Three lower bounds compared for a hindered plane rotor

(a) A plane rotor has H = −d²/dθ² + V with V = (1/5) cos 2θ + cos 4θ, on 2π-periodic functions and in units of its rotational constant. E₀ is its lowest energy among states odd in θ. Bound E₀ by a solvable potential, by a factorization and by Temple's inequality.
(b) As in (a), with V = (1/5) cos 2θ + 2 cos 4θ.

Bounds are rounded outwards (lower ones down, upper ones up), and energy variances are rounded up. Gaps, percentages and ratios of misses come from the rounded numbers as printed.

(a) Writing ψ = f(θ) sin θ turns H into −∇² + V on f, where ∇²f = f″ + 2f′ cot θ, with weight sin²θ, and V gains the constant 1. With c = cos θ ∈ [−1, 1] and the constant 1 included, V = 8c⁴ − 38c²/5 + 9/5.

Without V, level n is n(n + 2). Since
  V + 1/40 = 8c⁴ − 38c²/5 + 73/40 = 8(c² − 19/40)² + 1/50 ≥ 0
min–max gives E₀ ≥ −1/40.

For real W(θ), integrating ‖f′ + Wf‖² by parts gives H = A†A + U, with A = d/dθ + W and U = V + div W − W², where div W = W′ + 2W cot θ. As A†A ≥ 0, E₀ ≥ inf U, and a number lies under U if the difference can be written with no negative term. With W = ac sin θ, U = (a² + 8)c⁴ + (−a² + 4a − 38/5)c² + 9/5 − a, and inf U is largest near a = 0.653. For W = c sin θ,
  div W = 4c² − 1 and W² = c² − c⁴
  U = 9c⁴ − 23c²/5 + 4/5
  U − 1/5 = 9c⁴ − 23c²/5 + 3/5 = 9(c² − 23/90)² + 11/900 ≥ 0
so E₀ ≥ 1/5 = 0.2.

Let E₁ be the next level in this sector. Without V, level n is n(n + 2). Since
  V + 1/40 = 8c⁴ − 38c²/5 + 73/40 = 8(c² − 19/40)² + 1/50 ≥ 0
min–max gives E₁ ≥ 3 − 1/40 = 119/40 > 23/8. If E₁ ≥ ρ, then (H − E₀)(H − ρ) ≥ 0, so a state of mean energy η < ρ and variance σ² gives Temple's bounds η − σ²/(ρ − η) ≤ E₀ ≤ η.

For f = 1, (H − 9/5)f = 8c⁴ − 38c²/5. Averaging over the normalized measure, ⟨cⁿ⁺²⟩/⟨cⁿ⟩ = (n + 1)/(n + 4) and odd moments vanish, so ⟨c²⟩ = 1/4, ⟨c⁴⟩ = 1/8, ⟨c⁶⟩ = 5/64 and ⟨c⁸⟩ = 7/128. Then
  (f, (H − 9/5)f) = ⟨8c⁴ − 38c²/5⟩ = 1 − 19/10 = −9/10
  ‖(H − 9/5)f‖² = ⟨64c⁸ − 608c⁶/5 + 1444c⁴/25⟩ = 7/2 − 19/2 + 361/50 = 61/50
so η = 9/5 − 9/10 = 9/10 and σ² = 61/50 − (9/10)² = 41/100. Thus E₀ ≥ 9/10 − (41/100)/(23/8 − 9/10) = 547/790 > 0.692.

So 0.692 ≤ E₀ ≤ 0.900, a gap of 11% of the height above the bottom of the well (1.87). Numerically (uncertified) E₀ ≈ 0.8697. On the same scale the lower bounds −0.025, 0.200 and 0.692 miss it by 48%, 36% and 9.5%, and the upper by 1.6%. Here Temple's inequality comes 0.6697/0.1777 ≈ 3.8 times closer than the factorization.

(b) With c = cos θ ∈ [−1, 1] and the constant 1 included, V = 16c⁴ − 78c²/5 + 14/5.

Without V, level n is n(n + 2). Since
  V + 9/8 = 16c⁴ − 78c²/5 + 157/40 = 16(c² − 39/80)² + 49/400 ≥ 0
min–max gives E₀ ≥ −9/8.

With W = (bc³ + ac) sin θ, U = b²c⁸ + (2ab − b²)c⁶ + (a² − 2ab + 6b + 16)c⁴ + (−a² + 4a − 3b − 78/5)c² + 14/5 − a, and inf U is largest near a = 1.81 and b = −2.66. For W = (7c/4 − 31c³/12) sin θ,
  div W = −31c⁴/2 + 59c²/4 − 7/4 and W² = −961c⁸/144 + 2263c⁶/144 − 581c⁴/48 + 49c²/16
  U = 961c⁸/144 − 2263c⁶/144 + 605c⁴/48 − 313c²/80 + 21/20
  U − 5/8 = (961/144)(c⁴ − 73c²/62 + 1/4)² + c⁴/64 + 47c²/2880 + 91/11520 ≥ 0
so E₀ ≥ 5/8 = 0.625.

Without V, level n is n(n + 2). Since
  V + 51/50 = 16c⁴ − 78c²/5 + 191/50 = 16(c² − 39/80)² + 7/400 ≥ 0
min–max gives E₁ ≥ 3 − 51/50 = 99/50 > 19/10.

For f = 1 + c², (H − 1)f = 16c⁶ + 2c⁴/5 − 29c²/5 − 1/5. Averaging over the normalized measure, ⟨cⁿ⁺²⟩/⟨cⁿ⟩ = (n + 1)/(n + 4) and odd moments vanish, so ⟨c²⟩ = 1/4, ⟨c⁴⟩ = 1/8, ⟨c⁶⟩ = 5/64, ⟨c⁸⟩ = 7/128, ⟨c¹⁰⟩ = 21/512 and ⟨c¹²⟩ = 33/1024. Then
  ‖f‖² = ⟨c⁴ + 2c² + 1⟩ = 1/8 + 1/2 + 1 = 13/8
  (f, (H − 1)f) = ⟨16c⁸ + 82c⁶/5 − 27c⁴/5 − 6c² − 1/5⟩ = 7/8 + 41/32 − 27/40 − 3/2 − 1/5 = −7/32
  ‖(H − 1)f‖² = ⟨256c¹² + 64c¹⁰/5 − 4636c⁸/25 − 276c⁶/25 + 837c⁴/25 + 58c²/25 + 1/25⟩ = 33/4 + 21/40 − 8113/800 − 69/80 + 837/200 + 29/50 + 1/25 = 2061/800
so η = 1 + (−7/32)/(13/8) = 45/52 and σ² = (2061/800)/(13/8) − (7/52)² < 1.57. Thus E₀ ≥ 45/52 − 1.57/(19/10 − 45/52) > −0.653.

So 0.625 ≤ E₀ ≤ 0.866, a gap of 8.7% of the height above the bottom of the well (2.76). Numerically (uncertified) E₀ ≈ 0.7593. On the same scale the lower bounds −1.125, 0.625 and −0.653 miss it by 68%, 4.9% and 51%, and the upper by 3.9%. Here the factorization comes 1.4123/0.1343 ≈ 11 times closer than Temple's inequality.